Zero-range trimers of two identical ⁸⁸Sr bosons and one ⁶Li atom

Two identical ⁸⁸Sr bosons and one ⁶Li atom are at rest in the continuum, with orbital angular momentum L = 0. Units are such that ħ²/2m = 3/44 and 1. The ⁸⁸Sr–⁶Li and ⁸⁸Sr–⁸⁸Sr pairs have zero-range s-wave forces, which act only while the third particle's wave number q is below Λ = 1. The scattering length is a₁ = −50, −200, −3000, ∞, 1000, 300 or 20 for the first, with a₂ = 200. Enclose the trimers' energies E = −B.

Bounds and ranges are rounded outwards (lower ends down, upper ends up), with λ and each entry of Schur's maximum rounded up. Percentage excesses come from the printed bounds.

Counting levels. Below the dimer threshold, the number of levels under −B equals the number of eigenvalues above 1 of the Skorniakov–Ter-Martirosian kernel K(q, q′) on 0 < q < Λ (Birman–Schwinger). With k = ħ²/2m, a pair ij and its spectator l have kinetic energy κp² + νq², where κ = kᵢ + kⱼ and ν = kₗ + kᵢkⱼ/κ, and d(q) is the pair's inverse scattering amplitude. Passing a particle k from a pair κ to a pair κ′ contributes w/(π sin φ) times the Legendre function Q₀(z) = artanh(1/z), where sin φ = k/√(κκ′) and w counts the exchanges:
⁸⁸Sr–⁶Li has κ = 47/44 and ν ≈ 0.1320, so d₁(q) = √(0.1236q² + (44/47)B) − 1/a₁;
⁸⁸Sr–⁸⁸Sr has κ = 3/22 and ν = 91/88, so d₂(q) = √((91/12)q² + (22/3)B) − 1/a₂;
w = 1 and sin φ ≈ 0.9362 give K₁₁ ≈ 0.3400 Q₀[((47/44)q² + (47/44)q′² + B)/(2qq′)]/√(d₁(q) d₁(q′));
w = √2 and sin φ ≈ 0.1786 give K₁₂ ≈ 2.520 Q₀[((3/22)q² + (47/44)q′² + B)/((3/22)qq′)]/√(d₁(q) d₂(q′)).
K is symmetric, and its other blocks vanish. These decimals are rounded, and everything is calculated from the unrounded κ, ν and sin φ.

Scale invariance. At B = 1/a = 0 and without the cut-off, each block multiplies q^(is − 1/2) by 2w sinh(φs)/[s sin 2φ cosh(πs/2)], with q measured in units of √κ. At s = 0 these form the matrix [3.6814, 1.4451; 1.4451, 0], whose top eigenvalue is at most λ = 4.181. It falls to 1 at s₀ ∈ [1.69089, 1.69090], so when every a is infinite there is an Efimov tower, with energy ratios tending to exp(2π/s₀) ≈ 41.1. Since Q₀ is positive and falls as B grows, Schur's test rules out levels below −B if d(q) ≥ λq√(ν/κ) for all q < Λ. Take a₁ = −50, where the threshold is at B ≈ 3.409×10⁻⁶. The worst q is Λ, so B ≤ max of κ(λΛ√(ν/κ) + 1/a)² − νΛ², that is of 2.12 and 17.1.

Sharper tests. A trace of K² or K⁴ below 1 also excludes levels. For two-sided bounds, K is interpolated at n Gauss points on each of about 10 panels (more at shallower depths). Analyticity bounds the error in the Hilbert–Schmidt norm by a δ ∝ 3⁻ⁿ, and no eigenvalue moves by more. For the lowest level:
test | B ≥ | B ≤ | its excess over the best lower bound | time
Schur's test | – | 17.1 | 33148% | <0.01 s
tr K² < 1 | – | 0.0544 | 5.8% | 0.2 s
tr K⁴ < 1 | – | 0.051478 | 0.091% | 0.2 s
n = 7, δ ≈ 0.074 | 0.040 | 0.066 | 28% | 0.2 s
n = 10, δ ≈ 0.0028 | 0.0509 | 0.0519 | 0.91% | 0.2 s
n = 14, δ ≈ 3.4×10⁻⁵ | 0.051425 | 0.051437 | 0.011% | 0.3 s
n = 19, δ ≈ 1.4×10⁻⁷ | 0.05143133 | 0.05143145 | 0.00023% | 0.5 s
At that level K's largest eigenvalues in size are about 1.000, 0.184, −0.112, 0.050 and 0.016; all but the 1 are slack in the traces. The leading eigenvector is 91% ⁸⁸Sr–⁶Li and 9% ⁸⁸Sr–⁸⁸Sr. As the depth below threshold shrinks, the three highest eigenvalues rise (uncertified; the trace runs over all, unrounded):
depth | first | second | third | tr K²
5 | 0.0183 | 8.5×10⁻⁵ | 4.7×10⁻⁷ | 0.0003357
0.5 | 0.2370 | 0.0143 | 0.00124 | 0.05700
0.05 | 1.012 | 0.1875 | 0.0510 | 1.074
0.005 | 1.839 | 0.5719 | 0.2233 | 3.825
0.0005 | 2.266 | 0.9278 | 0.4241 | 6.352
5×10⁻⁶ | 2.436 | 1.191 | 0.6363 | 8.191
5×10⁻⁸ | 2.444 | 1.218 | 0.6763 | 8.454

The spectrum, with n = 19 (14 for the last column) and up to five levels. Depths are measured from the threshold.
a₁ | threshold B | depths of the levels | any other is shallower than
−50 | 3.409×10⁻⁶ | [0.05142, 0.05143]; [0.0002597, 0.0002598] | 3×10⁻¹⁰
−200 | 3.409×10⁻⁶ | [0.05683, 0.05684]; [0.0008937, 0.0008938]; [9.366×10⁻⁹, 9.393×10⁻⁹] | 3×10⁻¹⁰
−3000 | 3.409×10⁻⁶ | [0.05857, 0.05858]; [0.001166, 0.001167]; [2.303×10⁻⁵, 2.304×10⁻⁵] | 3×10⁻¹⁰
∞ | 3.409×10⁻⁶ | [0.05869, 0.05870]; [0.001187, 0.001188]; [2.627×10⁻⁵, 2.629×10⁻⁵] | 3×10⁻¹⁰
1000 | 3.409×10⁻⁶ | [0.05907, 0.05908]; [0.001251, 0.001252]; [3.723×10⁻⁵, 3.725×10⁻⁵]; [2.080×10⁻⁸, 2.086×10⁻⁸] | 3×10⁻¹⁰
300 | 1.187×10⁻⁵ | [0.05995, 0.05996]; [0.001397, 0.001398]; [6.142×10⁻⁵, 6.144×10⁻⁵]; [4.301×10⁻⁶, 4.302×10⁻⁶] | 1×10⁻⁹
20 | 0.002670 | [0.07643, 0.07644]; [0.003719, 0.003720]; [0.0001638, 0.0001639] | 3×10⁻⁷